Checking a proposed bound for a multi-spin Ising model in a transverse field on a star with three arms

Each site has a spin ½ with Pauli matrices X, Y, Z, and a string is a product of these. A bound on the lowest eigenvalue E₀ is claimed by adding the numbered lines. Is the proof sound, and is the claim true?
  (a) H = −2Z₁Z₃Z₄ − 2Z₁Z₂Z₃ − 2Z₁Z₂Z₄ − 5X₁ − 5X₂ − 5X₃ − 5X₄
    (1) −5X₁ − 5X₂ − 2Z₁Z₂Z₃ ≥ −3√6, as these anticommute
    (2) −5X₃ − 2Z₁Z₃Z₄ ≥ −√29, as these anticommute
    (3) −5X₄ − 2Z₁Z₂Z₄ ≥ −√29, as these anticommute
    Claim: E₀ ≥ −3√6 − 2√29
  (b) H = Z₁Z₃Z₄ + Z₁Z₂Z₃ + Z₁Z₂Z₄ − 3X₁ − 5X₂ − 5X₃ − 5X₄
    (1) −3X₁ − 5X₂ + Z₁Z₂Z₃ ≥ −√35, as these anticommute
    (2) −5X₃ + Z₁Z₃Z₄ ≥ −√26, as these anticommute
    (3) −5X₄ + Z₁Z₂Z₄ ≥ −√26, as these anticommute
    Claim: E₀ ≥ −2√26 − √35
  (c) H = −2Z₁Z₃Z₄ − 4Z₁Z₂Z₃ − 2Z₁Z₂Z₄ − 5X₁ − 5X₂ − 5X₃ − X₄
    (1) −5X₁ − 5X₂ − 4Z₁Z₂Z₃ ≥ −√66, as these anticommute
    (2) −2Z₁Z₂Z₄ ≥ −2
    (3) −5X₃ − 2Z₁Z₃Z₄ ≥ −√29, as these anticommute
    (4) −X₄ ≥ −1
    Claim: E₀ ≥ −3 − √29 − √66
  (d) H = −4Z₁Z₃Z₄ − 4Z₁Z₂Z₃ − 4Z₁Z₂Z₄ − 5X₁ − 5X₂ − 5X₃ − 5X₄
    (1) −5X₁ ≥ −5
    (2) −5X₂ − 4Z₁Z₂Z₃ ≥ −5, as when one string is ±1 the rest have mean 0
    (3) −5X₃ − 4Z₁Z₃Z₄ ≥ −√41, as these anticommute
    (4) −5X₄ − 4Z₁Z₂Z₄ ≥ −5, as when one string is ±1 the rest have mean 0
    Claim: E₀ ≥ −15 − √41

Proved bounds are rounded outwards (lower ones down, upper ones up). Percentages come from the rounded numbers as printed.

(a) Line by line:
(1) X₁ and X₂ commute, and leave the cross term 2(−5X₁)(−5X₂) = 50X₁X₂. The square is 54 + 50X₁X₂, so the minimum is −2√26, not −3√6.
(2) (−5X₃ − 2Z₁Z₃Z₄)² = 29, so the minimum is −√29.
(3) (−5X₄ − 2Z₁Z₂Z₄)² = 29, so the minimum is −√29.
The left sides add up to H. With line (1) corrected, the argument proves only E₀ ≥ −2√26 − √29 − √29 = −2√26 − 2√29 ≥ −20.9684, against the claimed −3√6 − 2√29 ≈ −18.1188.

For an upper bound, take these blocks side by side (unnormalized, with Z = 1 on ↑):
  7|↑↑↑⟩ + 6|↑↑↓⟩ + 6|↑↓↑⟩ + 7|↑↓↓⟩ + 6|↓↑↑⟩ + 7|↓↑↓⟩ + 7|↓↓↑⟩ + 6|↓↓↓⟩ on sites 1, 2 and 4, with ⟨X₁⟩ = ⟨X₂⟩ = ⟨X₄⟩ = 84/85, ⟨Z₁Z₂⟩ = ⟨Z₁Z₄⟩ = 0, ⟨Z₁Z₂Z₄⟩ = 13/85
  |↑⟩ + |↓⟩ on site 3, with ⟨X₃⟩ = 1, ⟨Z₃⟩ = 0
A term's mean is the product of its parts' means in the blocks. This gives ⟨H⟩ = −2·(13/85) − 5·(84/85) − 5·(84/85) − 5 − 5·(84/85) = −1711/85 ≤ −20.1294. That is below the claimed bound, so the claim is false.

Hence −20.9684 ≤ E₀ ≤ −20.1294, a gap of 4.2% of the trial energy's depth below the spectrum's mean (at 0). Numerically (uncertified) E₀ ≈ −20.4058, so the lower bound has 67% of the slack.

(b) Line by line:
(1) X₁ and X₂ commute, and leave the cross term 2(−3X₁)(−5X₂) = 30X₁X₂. The square is 35 + 30X₁X₂, so the minimum is −√65, not −√35.
(2) (−5X₃ + Z₁Z₃Z₄)² = 26, so the minimum is −√26.
(3) (−5X₄ + Z₁Z₂Z₄)² = 26, so the minimum is −√26.
The left sides add up to H. With line (1) corrected, the argument proves only E₀ ≥ −√65 − √26 − √26 = −2√26 − √65 ≥ −18.2603, against the claimed −2√26 − √35 ≈ −16.1141.

For an upper bound, take the state with X₁ = X₂ = X₃ = X₄ = 1. Only products of the fixed strings have nonzero means, so ⟨Z₁Z₃Z₄⟩ = ⟨Z₁Z₂Z₃⟩ = ⟨Z₁Z₂Z₄⟩ = 0. This gives ⟨H⟩ = −3 − 5 − 5 − 5 = −18. That is below the claimed bound, so the claim is false.

Hence −18.2603 ≤ E₀ ≤ −18, a gap of 1.4% of the trial energy's depth below the spectrum's mean (at 0). Numerically E₀ ≈ −18.1158, so the lower bound has 56% of the slack.

(c) Line by line:
(1) X₁ and X₂ commute, and leave the cross term 2(−5X₁)(−5X₂) = 50X₁X₂. The square is 66 + 50X₁X₂, so the minimum is −2√29, not −√66.
(2) (−2Z₁Z₂Z₄)² = 4, so the minimum is −2.
(3) (−5X₃ − 2Z₁Z₃Z₄)² = 29, so the minimum is −√29.
(4) (−X₄)² = 1, so the minimum is −1.
The left sides add up to H. With line (1) corrected, the argument proves only E₀ ≥ −2√29 − 2 − √29 − 1 = −3 − 3√29 ≥ −19.1555, against the claimed −3 − √29 − √66 ≈ −16.5092.

For an upper bound, start from the state with X₁ = X₂ = X₃ = X₄ = 1. With c = cos θ and s = sin θ, U = exp(iθG/2) has U†PU = cP + i·sPG if P anticommutes with G. Apply U in turn for
  G = Z₁Y₂Z₃, c₁ = 24/25, s₁ = 7/25
  G = Z₁Z₃Y₄, c₂ = 40/41, s₂ = 9/41
  G = Z₁Z₂Y₄, c₃ = 40/41, s₃ = 9/41
Only products of the fixed strings have nonzero means in the starting state, so ⟨Z₁Z₃Z₄⟩ = s₂c₃ = 360/1681, ⟨Z₁Z₂Z₃⟩ = s₁ = 7/25, ⟨Z₁Z₂Z₄⟩ = c₂s₃ = 360/1681, ⟨X₁⟩ = c₁c₂c₃ = 1536/1681, ⟨X₂⟩ = c₁c₃ = 192/205, ⟨X₃⟩ = c₁c₂ = 192/205, ⟨X₄⟩ = c₂c₃ = 1600/1681. This gives ⟨H⟩ = −2·(360/1681) − 4·(7/25) − 2·(360/1681) − 5·(1536/1681) − 5·(192/205) − 5·(192/205) − 1600/1681 ≤ −16.8630. That is below the claimed bound, so the claim is false.

Hence −19.1555 ≤ E₀ ≤ −16.8630, a gap of 14% of the trial energy's depth below the spectrum's mean (at 0). Numerically E₀ ≈ −16.9427, so the lower bound has 97% of the slack.

(d) Line by line:
(1) (−5X₁)² = 25, so the minimum is −5.
(2) (−5X₂ − 4Z₁Z₂Z₃)² = 41, so the minimum is −√41, not −5. It is reached where no one string is ±1.
(3) (−5X₃ − 4Z₁Z₃Z₄)² = 41, so the minimum is −√41.
(4) (−5X₄ − 4Z₁Z₂Z₄)² = 41, so the minimum is −√41, not −5. It is reached where no one string is ±1.
The left sides add up to H. With lines (2) and (4) corrected, the argument proves only E₀ ≥ −5 − √41 − √41 − √41 = −5 − 3√41 ≥ −24.2094, against the claimed −15 − √41 ≈ −21.4031.

For an upper bound, start from the state with X₁ = X₂ = X₃ = X₄ = 1. Apply U in turn for
  G = Z₁Y₂Z₄, c₁ = 24/25, s₁ = 7/25
  G = Z₁Y₃Z₄, c₂ = 24/25, s₂ = 7/25
  G = Z₁Y₂Z₃, c₃ = 24/25, s₃ = 7/25
Then ⟨Z₁Z₃Z₄⟩ = s₂ = 7/25, ⟨Z₁Z₂Z₃⟩ = c₁s₃ = 168/625, ⟨Z₁Z₂Z₄⟩ = s₁c₃ = 168/625, ⟨X₁⟩ = c₁c₂c₃ = 13824/15625, ⟨X₂⟩ = c₁c₃ = 576/625, ⟨X₃⟩ = c₂c₃ = 576/625, ⟨X₄⟩ = c₁c₂ = 576/625. This gives ⟨H⟩ = −4·(7/25) − 4·(168/625) − 4·(168/625) − 5·(13824/15625) − 5·(576/625) − 5·(576/625) − 5·(576/625) ≤ −21.5180. That is below the claimed bound, so the claim is false.

Hence −24.2094 ≤ E₀ ≤ −21.5180, a gap of 13% of the trial energy's depth below the spectrum's mean (at 0). Numerically E₀ ≈ −21.7097, so the lower bound has 93% of the slack.